Raising a lower bound with cutting planes, one fixed square at a time: the out-of-plane π electrons of the radical cation of methyl isocyanate

C₂H₃NO⁺, the radical cation of methyl isocyanate (SMILES CN=C=O, with its heavy atoms numbered from the left). Bond lengths in Å: N–C3 1.21; C3–O 1.14. We keep 3 electrons in 3 localized ROHF/6-31G* orbitals of the doublet, and freeze the other 26. Filled in the mean field: 1 = π(C3–O). Half filled: 2 = p(N) − p(O). Empty: 3 = π*(N–C3–O).

Let a_p and b_p remove an up and a down electron from orbital p, and E_pq = a_p†a_q + b_p†b_q. Then H = Σ h_pq E_pq + ½ Σ (pq|rs) (E_pq E_rs − δ_qr E_ps) is defined by these rounded integrals, with h_pq = h_qp and (pq|rs) = (qp|rs) = (rs|pq). Any others are set to zero. That can drop small repulsion integrals, apart from their mean field, which we add to h. With that and the rounding, this H is only a model of the active space. Energies are in millihartree.
h11 = −1791, h22 = −1365, h33 = −1212, h12 = 32, h13 = −12, h23 = 137
(11|11) = 591, (11|22) = 326, (11|33) = 506, (22|22) = 499, (22|33) = 404, (33|33) = 531
(12|12) = 66, (13|13) = 124, (23|23) = 91
(11|12) = −87, (11|13) = 49, (11|23) = −101, (22|12) = 56, (22|13) = −10, (22|23) = 84, (33|12) = −10, (33|13) = −32, (33|23) = −41
(12|13) = −65, (12|23) = 54, (13|23) = −15

E₀ is the lowest energy of this finite-basis H for 3 electrons with total spin 1/2. ⟨H⟩ is linear in the moments γ_pq = ⟨E_pq⟩ and Γ(pq|rs) = ⟨E_pq E_rs⟩ − δ_qr γ_ps, the spin-free one- and two-electron reduced density matrices (RDMs). As H is real, we can take the state to be real, with γ_pq = γ_qp and Γ(pq|rs) = Γ(rs|pq) = Γ(qp|sr). Minimizing ⟨H⟩ over all values of the moments that meet a chosen set of necessary conditions is a semidefinite program, and gives a lower bound (the variational 2-RDM method, or bootstrap).

Our operators are the excitations E_pq, the triplet excitations M_pq = √6 b_p†a_q, the singlet pairs S_pq = b_q a_p + b_p a_q, the triplet pairs T_pq = √6 a_q a_p, the hole pairs S† and T†, and c_p = √2 a_p and c†. The square roots only clear fractions. Averaging a state over all directions of its spin leaves γ and Γ unchanged, so we always do so, for trial states too. Then γ and Γ determine the averages of our operators' products. Normal ordering gives
⟨M_pq†M_rs⟩ = 3δ_pr γ_qs − Γ(qp|rs) − 2Γ(qs|rp)
⟨S_pq†S_rs⟩ = Γ(pr|qs) + Γ(ps|qr)
⟨T_pq†T_rs⟩ = Γ(pr|qs) − Γ(ps|qr)
⟨c_p†c_q⟩ = γ_pq
For holes, replace γ_pq by 2δ_pq − γ_pq, and add 2δ_pq w_rs + 2δ_rs w_pq − δ_ps w_rq − δ_rq w_ps to each Γ(pq|rs), where w = δ − γ.

The N-representability conditions that we impose are:
- Sum rules, two for the number of electrons and one for the total spin: R = Σ γ_pp − 3, R_pq = Σ_r Γ(pq|rr) − 2γ_pq and V = Σ Γ(pq|qp) are zero.
- Box bounds: 0 ≤ γ_pp ≤ 2, 0 ≤ Γ(pp|qq) ≤ 4, and any other γ is within ±1 and Γ within ±2.
- ⟨A†A⟩ ≥ 0 for each single operator A above.
- The square O†O has ⟨O†O⟩ ≥ 0 for every real combination O of the operators in a chosen basis, so that their moment matrix ⟨A†B⟩ is positive semidefinite. It has a block for each type of operator, and the constant 1 counts as type E. Complete blocks give the P (S, T), Q (S†, T†) and G (E, M) conditions.

This H is small enough to diagonalize, so we do that first. To make a trial state, we take the main kets of the exact lowest state, and optimize and round their amplitudes. This trial state, which we don't normalize, gives an upper bound. In its kets, pq creates the singlet pair a_p†b_q† + a_q†b_p†, pp creates a_p†b_p†, and a lone p creates a_p†.
ψ = 200|11 2⟩ − 24|33 2⟩ + 23|23 1⟩ − 20|22 1⟩ − 15|22 3⟩ + 8|13 2⟩
Its energy is U ≈ −3798.679, and its correlation energy, counted from its first ket, is 29. The orbitals hold 1.93, 1.01 and 0.05 electrons, each rounded separately. By the gap we mean U minus the lower bound, and by a gain or loss a rise or fall of the lower bound. We also solve with complete blocks beforehand, and use that bound and E₀ to judge our progress and decide when to stop.

We start with the operators that act only within orbitals {1, 3} or {2}:
Complete blocks: c, c†
Block E: all but E12, E21, E23 and E32
Block M: M11, M13, M22, M31, M33
Block S: all but S12 and S23
Block S†: all but S12† and S23†
Block T: T13
Block T†: T13†
The bound is then −5784.

Instead of enlarging the basis, we now add cutting planes: single conditions ⟨O†O⟩ ≥ 0, in which O has up to 3 terms with fixed coefficients. The most violated cut on a few operators is the lowest eigenvector of their moment matrix at the minimizer. We also try 1 − θ times that matrix plus θ times the trial state's, which favours an O that nearly annihilates ψ. The eigenvectors are scaled and rounded to integers.

If the square averages to −v at the minimizer and to s in ψ, then moving the minimizer a fraction v/(v + s) of the way to ψ satisfies the cut. So its gain has the ceiling gap × v/(v + s). At each step we search all the operators, in the basis or not, for small sets that give a violated cut, and shortlist up to ten by cheap estimates that use ψ. We make their cuts for θ = 0, 0.5, 0.8 and 0.95, and discard any that the minimizer satisfies. We try the rest by solving again, and keep the best. Those that we show or work through are picked afterwards: the winner, and a random sample that favours cuts from the same set. Choices are made before rounding, and ties or very near ties are broken arbitrarily. Gains, losses and computed bounds follow from the rounded gaps, so a very small gain or loss shows as zero. Moments, matrix entries, weights and other diagnostics are each rounded from unrounded values, so they can disagree in the last digits, or show as zero when small. Numbers are computed in floating point unless they are called proved. Proved bounds are rounded outwards, and the windows between them come from the printed numbers. By the minimizer we mean the optimal moments, taken near their analytic centre if they aren't unique.

The dual solution is a certificate: it writes ⟨H⟩ as the bound plus nonnegative terms, such as weighted squares. A term's slack is its value in ψ, so the slacks add up to the gap and show where the bound, or ψ, falls short. In a tight certificate, an operator's square can therefore have a large weight only if the operator nearly annihilates ψ. A certificate's split into squares isn't unique, so squares that we quote in different places can come from different splits.

Step 1. The gap is 1985. We try 11 cuts, and show 5.
Terms with most slack, taking at most one from each block: 250(2 + Γ(22|23)) has 493; 154(2 − Γ(11|12)) has 293; 132(2 + Γ(12|22)) has 278.
The minimizer has Γ(11|12) = 2 (0.10 in ψ; coefficient −174 in ⟨H⟩, counting every term with this moment) and Γ(11|23) = 2 (−0.02 in ψ; coefficient −202 in ⟨H⟩). For A = S11†, B = S12† and C = S13†,
⟨A†A⟩ = 4 − 4γ11 + 2Γ(11|11) = 0.21
⟨A†B⟩ = −2γ12 + 2Γ(11|12) = 4.64, ⟨B†B⟩ = 2 − γ11 − γ22 + Γ(11|22) + Γ(12|21) = 0.05
⟨A†C⟩ = −2γ13 + 2Γ(11|13) = −0.01, ⟨B†C⟩ = −γ23 + Γ(11|23) + Γ(12|31) = 4.32, ⟨C†C⟩ = 2 − γ11 − γ33 + Γ(11|33) + Γ(13|31) = 0.00
In ψ, these entries are 0.08; −0.02, 0.04; −0.02, 0.023, 0.02.
θ | O | ⟨O†O⟩ | in ψ | ceiling | gain
0 | A − B + C | −18 | 0.1 | 1974 | 820
0.95 | 2B − 2C − A | −53 | 0.1 | 1981 | 756
0 | 2 E22 + 2 E23 − E11 | −26 | 0.1 | 1977 | 673
0.95 | M11 + M12 + M13 | −27 | 0.4 | 1956 | 699
0.8 | S12† − S13† | −8.6 | 0.01 | 1983 | 525
We keep the square of S11† − S12† + S13†. Since S13† puts an electron into the nearly full π(C3–O), it nearly annihilates ψ, and its square averages to only 0.016 there.

Step 2. The gap is 1165. We try 9 cuts, and show 5.
Terms with most slack: 240(2 + Γ(22|23)) has 474; 130(2 − Γ(12|13)) has 251.
The minimizer has Γ(22|23) = −2 (−0.03 in ψ; coefficient 168 in ⟨H⟩) and Γ(12|22) = −2 (0.11 in ψ; coefficient 112 in ⟨H⟩). For A = S22, B = S23 and C = S12,
⟨A†A⟩ = 2Γ(22|22) = 0.01
⟨A†B⟩ = 2Γ(22|23) = −4, ⟨B†B⟩ = Γ(22|33) + Γ(23|32) = 0
⟨A†C⟩ = 2Γ(12|22) = −4, ⟨B†C⟩ = Γ(12|23) + Γ(13|22) = −0.44, ⟨C†C⟩ = Γ(11|22) + Γ(12|21) = 1.00
In ψ, these entries are 0.06; −0.05, 0.05; 0.21, −0.19, 0.98.
θ | O | ⟨O†O⟩ | in ψ | ceiling | gain
0 | 2A + 2B + C | −49 | 1.1 | 1139 | 528
0.95 | 4A + 4B + C | −162 | 1.3 | 1156 | 562
0 | 2 M13 + 2 M23 − M22 | −69 | 2.1 | 1131 | 346
0.95 | S22 + S23 | −8.0 | 0.01 | 1164 | 476
0.95 | 3 S12† + 3 S22† + S23† | −109 | 0.3 | 1162 | 155
We keep the square of 4 S22 + 4 S23 + S12. To see why S23 and S12 go together, note that S23|23 1⟩ = −2 S12|11 2⟩ and S23|13 2⟩ = S12|11 2⟩. In ψ, |23 1⟩, |13 2⟩ and |11 2⟩ have amplitudes 23, 8 and 200, so they cancel in S23 + 0.19 S12. Its square averages to 0.016 in ψ, against 0.053 for S23 alone.

Step 3. The gap is 603. We try 16 cuts, and show 7.
Slack in each block or other part of the certificate, leaving out any that rounds to zero: box bounds 563, M 12, S 2, cuts 9, S† 1, c† 16.
Terms with most slack: 130(2 − Γ(12|13)) has 251; 69(2 − Γ(12|33)) has 138; 30(2 − Γ(13|32)) has 60.
The minimizer has Γ(12|13) = 2 (0.07 in ψ; coefficient −130 in ⟨H⟩). For A = S11† and B = S23†,
⟨A†A⟩ = 4 − 4γ11 + 2Γ(11|11) = 0.234
⟨A†B⟩ = 2Γ(12|13) = 4, ⟨B†B⟩ = 2 − γ22 − γ33 + Γ(22|33) + Γ(23|32) = 0.72
In ψ, these entries are 0.076; 0.143, 0.99.
θ | O | ⟨O†O⟩ | in ψ | ceiling | gain
0 | A − B | −7.0 | 0.78 | 543 | 222
0.8 | 2A − B | −14 | 0.7 | 574 | 213
0.95 | 3A − B | −21 | 0.8 | 581 | 181
0.8 | 2 E13 − E21 | −6.9 | 0.82 | 539 | 212
0 | M13 + M21 | −9.5 | 2.6 | 473 | 195
0.5 | 2 S13 − 2 S23 + S11 | −44 | 3.2 | 562 | 220
0.8 | 2 S12† − 2 S13† + S23† | −45 | 0.8 | 592 | 83
We keep the square of S11† − S23†. Since S11† puts an electron into the nearly full π(C3–O), it nearly annihilates ψ, and its square averages to only 0.076 there.

Step 4. The gap is 381. We try 12 cuts, and show 5.
Terms with most slack: 69(2 − Γ(12|33)) has 138; 30(2 − Γ(13|32)) has 60; 30(2 − Γ(13|23)) has 60.
The minimizer has Γ(12|31) = 2 (0.01 in ψ; coefficient −130 in ⟨H⟩) and Γ(11|23) = 2 (−0.02 in ψ; coefficient −202 in ⟨H⟩). For A = M11 and B = M23,
⟨A†A⟩ = 3γ11 − 3Γ(11|11) = 0.01
⟨A†B⟩ = −Γ(11|23) − 2Γ(12|31) = −6, ⟨B†B⟩ = 3γ33 − 2Γ(22|33) − Γ(23|32) = 0.22
In ψ, these entries are 0.09; −0.01, 0.05.
θ | O | ⟨O†O⟩ | in ψ | ceiling | gain
0 | A + B | −12 | 0.1 | 378 | 51
0.8 | M12 + M33 | −11 | 0.2 | 374 | 83
0 | M13 + M23 | −11 | 0.2 | 374 | 176
0.5 | S13 − S23 | −8.0 | 0.06 | 378 | 119
0 | S13† − S23† | −6.2 | 1.2 | 319 | 92
We keep the square of M13 + M23.

Step 5. The gap is 205.0. We try 15 cuts, and show 7.
Terms with most slack: 30(2 − Γ(13|23)) has 60; 18(2 − Γ(12|31)) has 36.
The minimizer has Γ(11|23) = 2 (−0.02 in ψ; coefficient −202 in ⟨H⟩) and Γ(12|31) = 2 (0.01 in ψ; coefficient −130 in ⟨H⟩). For A = S12 and B = S13,
⟨A†A⟩ = Γ(11|22) + Γ(12|21) = 0.78
⟨A†B⟩ = Γ(11|23) + Γ(12|31) = 4, ⟨B†B⟩ = Γ(11|33) + Γ(13|31) = 0.00
In ψ, these entries are 0.98; 0.00, 0.00.
θ | O | ⟨O†O⟩ | in ψ | ceiling | gain
0 | A − B | −7.2 | 1.0 | 180 | 29.7
0.8 | 2B − A | −15 | 1.0 | 192 | 31.4
0.95 | 4B − A | −31 | 1.0 | 199 | 32.1
0 | M12 + M13 | −11 | 0.1 | 203 | 18.1
0 | S12 − S13 − S33 | −15 | 1.1 | 191 | 84.7
0.5 | S12† − S13† | −7.9 | 0.01 | 205 | 31.5
0 | 2 S12† − 2 S13† − S33† | −45 | 4.2 | 188 | 58.5
We keep the square of S12 − S13 − S33.

Step 6. The gap is 120.3. We try 11 cuts, and show 6.
Slack by part: box bounds 29, single operators 1, M 22, cuts 46, S 4, S† 2, T 1, c† 15.
Terms with most slack: the square of S11† − S23† with weight 32 has 25; the square of M13 + 0.4 M33 − 0.38 M22 + 0.25 M11 + … with weight 63 has 21; the square of c1† + 0.6 c2† + 0.03 c3† with weight 50 has 15.
The minimizer has Γ(23|33) = 1.89 (−0.01 in ψ; coefficient −82 in ⟨H⟩). For A = M23 and B = M33,
⟨A†A⟩ = 3γ33 − 2Γ(22|33) − Γ(23|32) = 0.33
⟨A†B⟩ = −3Γ(23|33) = −5.67, ⟨B†B⟩ = 3γ33 − 3Γ(33|33) = 0.09
In ψ, these entries are 0.05; 0.03, 0.07.
θ | O | ⟨O†O⟩ | in ψ | ceiling | gain
0 | A + B | −11 | 0.2 | 118 | 9.4
0 | E13 + E23 | −3.7 | 0.05 | 119 | 8.8
0.95 | 2 E13 + 2 E23 − E33 | −22 | 0.3 | 119 | 13.2
0 | 3 T13 + 2 T12 | −38 | 12 | 91 | 11.7
0 | 2 T13 + T12 − T23 | −25 | 3.2 | 107 | 19.7
0 | T13 − T23 | −6.1 | 0.05 | 119 | 9.6
We keep the square of 2 T13 + T12 − T23.

Step 7. The gap is 100.6. We try 18 cuts, and show 7.
The minimizer has Γ(12|23) = −0.59 (−0.18 in ψ; coefficient 108 in ⟨H⟩) and Γ(11|22) = 1.68 (1.94 in ψ). For A = S12† and B = S23†,
⟨A†A⟩ = 2 − γ11 − γ22 + Γ(11|22) + Γ(12|21) = 0
⟨A†B⟩ = −γ13 + Γ(12|23) + Γ(13|22) = −0.57, ⟨B†B⟩ = 2 − γ22 − γ33 + Γ(22|33) + Γ(23|32) = 0.77
In ψ, these entries are 0.0366; −0.17, 0.99.
θ | O | ⟨O†O⟩ | in ψ | ceiling | gain
0 | 2A + B | −1.5 | 0.46 | 77 | 9.3
0.5 | 3A + B | −2.7 | 0.30 | 91 | 7.6
0.8 | 4A + B | −3.8 | 0.22 | 95 | 5.0
0.95 | 5A + B | −4.9 | 0.21 | 96 | 3.1
0.8 | 5 E23 − 4 E33 + E11 | −88 | 6.3 | 94 | 4.6
0.8 | 2 S23 − 2 S33 + S12 | −40 | 0.9 | 98 | 6.4
0.8 | S23 − S33 | −7.5 | 0.14 | 99 | 4.4
We keep the square of 2 S12† + S23†.

Step 8. The gap is 91.3. We try 10 cuts, and show 4.
The minimizer has Γ(23|33) = 2 (−0.01 in ψ; coefficient −82 in ⟨H⟩) and Γ(13|23) = 1.35 (−0.01 in ψ; coefficient −30 in ⟨H⟩). For A = S23, B = S33 and C = S12,
⟨A†A⟩ = Γ(22|33) + Γ(23|32) = 0.01
⟨A†B⟩ = 2Γ(23|33) = 4, ⟨B†B⟩ = 2Γ(33|33) = 0.34
⟨A†C⟩ = Γ(12|23) + Γ(13|22) = −0.37, ⟨B†C⟩ = 2Γ(13|23) = 2.69, ⟨C†C⟩ = Γ(11|22) + Γ(12|21) = 0.98
In ψ, these entries are 0.053; −0.017, 0.055; −0.19, −0.023, 0.98.
θ | O | ⟨O†O⟩ | in ψ | ceiling | gain
0 | 2A − 2B + C | −42 | 0.9 | 89 | 6.5
0.95 | 3A − 3B + C | −86 | 1.3 | 90 | 6.6
0 | 2 E23 − 2 E33 + E11 | −19 | 4.3 | 74 | 4.5
0 | E23 − E33 | −3.6 | 0.14 | 88 | 4.2
We keep the square of 3 S23 − 3 S33 + S12.

Step 9. The gap is 84.7. We try 17 cuts, and show 8.
Slack by part: single operators 2, M 12, cuts 54, S 4, S† 1, c† 12.
The minimizer has Γ(12|13) = 0.30 (0.07 in ψ; coefficient −130 in ⟨H⟩) and Γ(23|32) = −0.19 (0.00 in ψ; coefficient 91 in ⟨H⟩). For A = S23 and B = S11,
⟨A†A⟩ = Γ(22|33) + Γ(23|32) = 0.016
⟨A†B⟩ = 2Γ(12|13) = 0.61, ⟨B†B⟩ = 2Γ(11|11) = 3.57
In ψ, these entries are 0.053; 0.143, 3.81.
θ | O | ⟨O†O⟩ | in ψ | ceiling | gain
0 | 5A − B | −2.1 | 3.7 | 31 | 4.9
0.5 | 8A − B | −5.2 | 4.9 | 44 | 4.4
0.8 | 11A − B | −7.9 | 7.1 | 45 | 3.4
0.95 | 14A − B | −10 | 10 | 42 | 2.6
0.8 | 4 E23 + E21 | −1.7 | 0.16 | 77 | 3.3
0 | 2 S12 − 2 S33 − S11 | −35 | 5.6 | 73 | 0.1
0.95 | 5 S23 + S12 | −2.1 | 0.41 | 71 | 2.9
0.95 | S12† + S22† | −8.8 | 0.04 | 84 | 0.1
We keep the square of 5 S23 − S11.

Step 10. The gap is 79.8. We try 13 cuts, and show 5.
Terms with most slack: the square of S11† − S23† with weight 16 has 12; the square of S23 − 0.2 S11 with weight 82 has 12.
The minimizer has Γ(12|13) = 0.30 (0.07 in ψ; coefficient −130 in ⟨H⟩) and Γ(11|11) = 1.77 (1.90 in ψ). For A = S11† and B = S23†,
⟨A†A⟩ = 4 − 4γ11 + 2Γ(11|11) = 0.30745
⟨A†B⟩ = 2Γ(12|13) = 0.6083, ⟨B†B⟩ = 2 − γ22 − γ33 + Γ(22|33) + Γ(23|32) = 0.909
In ψ, these entries are 0.076; 0.143, 0.99.
θ | O | ⟨O†O⟩ | in ψ | ceiling | gain
0 | 3A − 2B | −0.90 | 2.9 | 18.9 | 2.2
0.5 | 5A − 2B | −0.84 | 3.0 | 17.5 | 0.2
0.5 | 2 M11 + M21 | −17 | 2.1 | 71 | 0.1
0.95 | M11 − M23 | −8.8 | 0.16 | 78 | 0.1
0.8 | S12† + S22† | −8.4 | 0.04 | 79 | 0.1
We keep the square of 3 S11† − 2 S23†.

With 10 cuts, the bound is −3876.3 and the gap is 77.6. We stop here, because our limited search finds no candidate that gains much, though a wider one might. These are the cuts' weights in the final certificate, and what each is now worth:
step | gain when added | weight now | loss if removed now
1 | 820 | 56 | 881
2 | 562 | 3.9 | 566
3 | 222 | 0 | 0.0
4 | 176 | 17 | 189.5
5 | 84.7 | 7.2 | 103.1
6 | 19.7 | 0.86 | 17.9
7 | 9.3 | 15 | 15.3
8 | 6.6 | 0.088 | 6.7
9 | 4.9 | 3.1 | 6.3
10 | 2.2 | 2.9 | 2.2
Putting the cuts' terms into the basis instead (7 more operators), so that the solver can choose the coefficients, leaves a gap of 2.364.

For comparison, we can always take the most violated cut that we find, with θ = 0. To offset the factors √6, we divide the violations in blocks M, T and T† by 3 before comparing them. That gives these cuts and gaps: S11† − S12† + S13† → 1165; 2 S12† + 2 S22† + S23† → 974; S11† + S12† − S13† → 780; 2 S23 + S22 − S33 → 663; 2 S23 − S11 + S22 → 259.5; 2 S33 − S12 + S23 → 173.5; 2 S23 + S22 + S33 → 168.3; S13 − S23 → 105.8; S11† + S22† − S23† → 84.9; S12 + S22 + S23 → 83.9. After as many cuts, the search above had 77.6.

Completing every block, which gives all of P, Q and G, would leave a gap of 1.171. Adding the T1 and T2 conditions as well, ⟨O†O + OO†⟩ ≥ 0 for every cubic O, would leave 0.093.

For a proof in whole numbers, we take the conditions that we chose, and leave out operators or split blocks wherever that loses little. We then search for whole numbers near their sum-of-squares certificate for 20⟨H⟩, by lattice reduction and simulated annealing, having found nothing good enough for 2⟨H⟩, 4⟨H⟩ or 10⟨H⟩. Each Gram matrix Z below is given by its lower triangle. It is positive semidefinite, since in Gaussian elimination no pivot is negative, and a zero pivot has only zeros beside it, and so Σ Z_AB ⟨A†B⟩ ≥ 0.

M13: 541
M31: −156 45
M22: −73 21 10
Pivots: 541, 0.02, 0

S13: 3571
S33: 168 1036
S22: 540 365 195
S11: 0 333 110 108
Pivots: 3571, 1028, 1.2, 0.14

S22†: 922
S11†: 220 151
S33†: 90 53 19
Pivots: 922, 99, 0.13

c1†: 1504
c2†: 596 237
c3†: −156 −61 17
Pivots: 1504, 0.82, 0

Single squares, with |O|² = O†O: 209|M33|² + 335|M13 + M23|² + 77|4 S22 + 4 S23 + S12|² + 144|S12 − S13 − S33|² + 2|3 S23 − 3 S33 + S12|² + 70|5 S23 − S11|² + 1122|S11† − S12† + S13†|² + 340|2 S12† + S23†|² + 50|3 S11† − 2 S23†|² + 17|2 T13 + T12 − T23|²
Sum rules: −18371 R + 2792 R11 + 1008 R12 − 2528 R13 + 1006 R22 − 1568 R23 + 4187 R33 − 684 V
Subtract the averages of all these from 20⟨H⟩. For example, these coefficients of 20⟨H⟩ split as follows:
γ12: 1280 = 4488 (single squares) − 1192 (c†) − 2016 (sum rules)
γ23: 5480 = 2244 (single squares) + 122 (c†) + 3136 (sum rules) − 22 (remainder)
Γ(11|12): −3480 = −4488 (single squares) + 1008 (sum rules)
Γ(11|23): −4040 = −2464 (single squares) − 1568 (sum rules) − 8 (remainder)
Γ(12|13): −2600 = −2600 (single squares)
Γ(12|21): 1320 = 2688 (single squares) − 1368 (sum rules)
Γ(12|22): 2240 = 1232 (single squares) + 1008 (sum rules)
Γ(12|23): 2160 = 1954 (single squares) + 208 (M) − 2 (remainder)
Γ(13|13): 2480 = 936 (M) + 1332 (S) + 212 (S†)
Γ(22|23): 3360 = 4928 (single squares) − 1568 (sum rules)
The remainder is −77573 − 22γ23 − 8Γ(11|23) + 78Γ(11|33) − 2Γ(12|23) + 2Γ(13|22) + 2Γ(13|32), which by the box bounds is at least −77623.
So E₀ ≥ −77623/20. The computed bound was −3876.3, so this shorter proof gives up 4.9.

With the trial state, we have proved −3881.2 ≤ E₀ ≤ −3798.6, a window of 82.6, or 2.8 times ψ's correlation energy. Our earlier diagonalization gave E₀ ≈ −3798.8, so the lower bound is off by 82.4 and the upper by 0.2.